Three lower bounds compared for a quadratic-plus-quartic potential on the line

(a) A particle on the line has H = −d²/dx² + V with V = x⁴/20 + x²/2 (ħ²/2m = 1). E₀ is its lowest energy. Bound E₀ by a solvable potential, by a factorization and by Temple's inequality.
(b) As in (a), with V = x⁴/5 + x²/2.

Bounds are rounded outwards (lower ones down, upper ones up), and energy variances are rounded up. Gaps, percentages and ratios of misses come from the rounded numbers as printed.

(a) The ground state has no node, so work among even states. By symmetry all formulas are written for x > 0.

The harmonic potential V₀ = 9x²/16 has levels eₙ = (3/4)(4n + 1). Since
  V − V₀ + 1/48 = x⁴/20 − x²/16 + 1/48 = (1/20)(x² − 5/8)² + 1/768 ≥ 0
min–max gives E₀ ≥ 3/4 − 1/48 = 35/48.

For real W(x), integrating ‖ψ′ + Wψ‖² by parts gives H = A†A + U, with A = d/dx + W and U = V + W′ − W² (W(0) = 0 leaves no boundary term). As A†A ≥ 0, E₀ ≥ inf U, and a number lies under U if the difference can be written with no negative term. With W = bx² + ax, U = (1/20 − b²)x⁴ − 2abx³ + (1/2 − a²)x² + 2bx + a, and inf U is largest near a = 0.752 and b = 0.0355. For W = x²/40 + 3x/4,
  W′ = x/20 + 3/4 and W² = x⁴/1600 + 3x³/80 + 9x²/16
  U = 79x⁴/1600 − 3x³/80 − x²/16 + x/20 + 3/4
  U − 239/320 = (x − 1)²(79x²/1600 + 49x/800 + 1/1600) + (1/100)(x − 1/2)² ≥ 0
so E₀ ≥ 239/320 > 0.74687.

Let E₁ be the next level in this sector. The harmonic potential V₀ = 16x²/25 has levels eₙ = (4/5)(4n + 1). Since
  V − V₀ + 1/8 = x⁴/20 − 7x²/50 + 1/8 = (1/20)(x² − 7/5)² + 27/1000 ≥ 0
min–max gives E₁ ≥ 4 − 1/8 = 31/8. If E₁ ≥ ρ, then (H − E₀)(H − ρ) ≥ 0, so a state of mean energy η < ρ and variance σ² gives Temple's bounds η − σ²/(ρ − η) ≤ E₀ ≤ η.

For ψ = φ = e^(−5x²/12), (H − 5/6)ψ = (x⁴/20 − 7x²/36)φ. Averaging over the normalized φ², ⟨xⁿ⁺²⟩/⟨xⁿ⟩ = 3(n + 1)/5, so ⟨x²⟩ = 3/5, ⟨x⁴⟩ = 27/25, ⟨x⁶⟩ = 81/25 and ⟨x⁸⟩ = 1701/125. Then
  (ψ, (H − 5/6)ψ) = ⟨x⁴/20 − 7x²/36⟩ = 27/500 − 7/60 = −47/750
  ‖(H − 5/6)ψ‖² = ⟨x⁸/400 − 7x⁶/360 + 49x⁴/1296⟩ = 1701/50000 − 63/1000 + 49/1200 = 889/75000
so η = 5/6 − 47/750 = 289/375 and σ² = 889/75000 − (47/750)² < 0.00793. Thus E₀ ≥ 289/375 − 0.00793/(31/8 − 289/375) > 0.76811.

So 0.76811 ≤ E₀ ≤ 0.77067, a gap of 0.33% of the zero-point energy. Numerically (uncertified) E₀ ≈ 0.769573. On the same scale the lower bounds 0.72916, 0.74687 and 0.76811 miss it by 5.3%, 3.0% and 0.19%, and the upper by 0.14%. Here Temple's inequality comes 0.022703/0.001463 ≈ 16 times closer than the factorization.

(b) The harmonic potential V₀ = 16x²/25 has levels eₙ = (4/5)(4n + 1). Since
  V − V₀ + 1/40 = x⁴/5 − 7x²/50 + 1/40 = (1/5)(x² − 7/20)² + 1/2000 ≥ 0
min–max gives E₀ ≥ 4/5 − 1/40 = 31/40.

With W = bx² + ax, U = (1/5 − b²)x⁴ − 2abx³ + (1/2 − a²)x² + 2bx + a, and inf U is largest near a = 0.849 and b = 0.107. For W = x²/10 + 17x/20,
  W′ = x/5 + 17/20 and W² = x⁴/100 + 17x³/100 + 289x²/400
  U = 19x⁴/100 − 17x³/100 − 89x²/400 + x/5 + 17/20
  U − 203/240 = (x − 1)²(19x²/100 + 5x/24 + 1/240) + x³/600 ≥ 0
so E₀ ≥ 203/240 > 0.84583.

The harmonic potential V₀ = x² has levels eₙ = 4n + 1. Since
  V − V₀ + 1/3 = x⁴/5 − x²/2 + 1/3 = (1/5)(x² − 5/4)² + 1/48 ≥ 0
min–max gives E₁ ≥ 5 − 1/3 = 14/3.

For ψ = (1 + x²/3)φ with φ = e^(−3x²/4), (H − 1)ψ = (x⁶/15 − 23x⁴/60 + 5x²/12 − 1/6)φ. Averaging over the normalized φ², ⟨xⁿ⁺²⟩/⟨xⁿ⟩ = (n + 1)/3, so ⟨x²⟩ = 1/3, ⟨x⁴⟩ = 1/3, ⟨x⁶⟩ = 5/9, ⟨x⁸⟩ = 35/27, ⟨x¹⁰⟩ = 35/9 and ⟨x¹²⟩ = 385/27. Then
  ‖ψ‖² = ⟨x⁴/9 + 2x²/3 + 1⟩ = 1/27 + 2/9 + 1 = 34/27
  (ψ, (H − 1)ψ) = ⟨x⁸/45 − 11x⁶/180 − 11x⁴/45 + 13x²/36 − 1/6⟩ = 7/243 − 11/324 − 11/135 + 13/108 − 1/6 = −323/2430
  ‖(H − 1)ψ‖² = ⟨x¹²/225 − 23x¹⁰/450 + 81x⁸/400 − 41x⁶/120 + 217x⁴/720 − 5x²/36 + 1/36⟩ = 77/1215 − 161/810 + 21/80 − 41/216 + 217/2160 − 5/108 + 1/36 = 187/9720
so η = 1 + (−323/2430)/(34/27) = 161/180 and σ² = (187/9720)/(34/27) − (19/180)² = 67/16200. Thus E₀ ≥ 161/180 − (67/16200)/(14/3 − 161/180) = 7279/8148 > 0.89334.

So 0.89334 ≤ E₀ ≤ 0.89445, a gap of 0.12% of the zero-point energy. Numerically (uncertified) E₀ ≈ 0.894181. On the same scale the lower bounds 0.77500, 0.84583 and 0.89334 miss it by 13%, 5.4% and 0.094%, and the upper by 0.030%. Here Temple's inequality comes 0.048351/0.000841 ≈ 57 times closer than the factorization.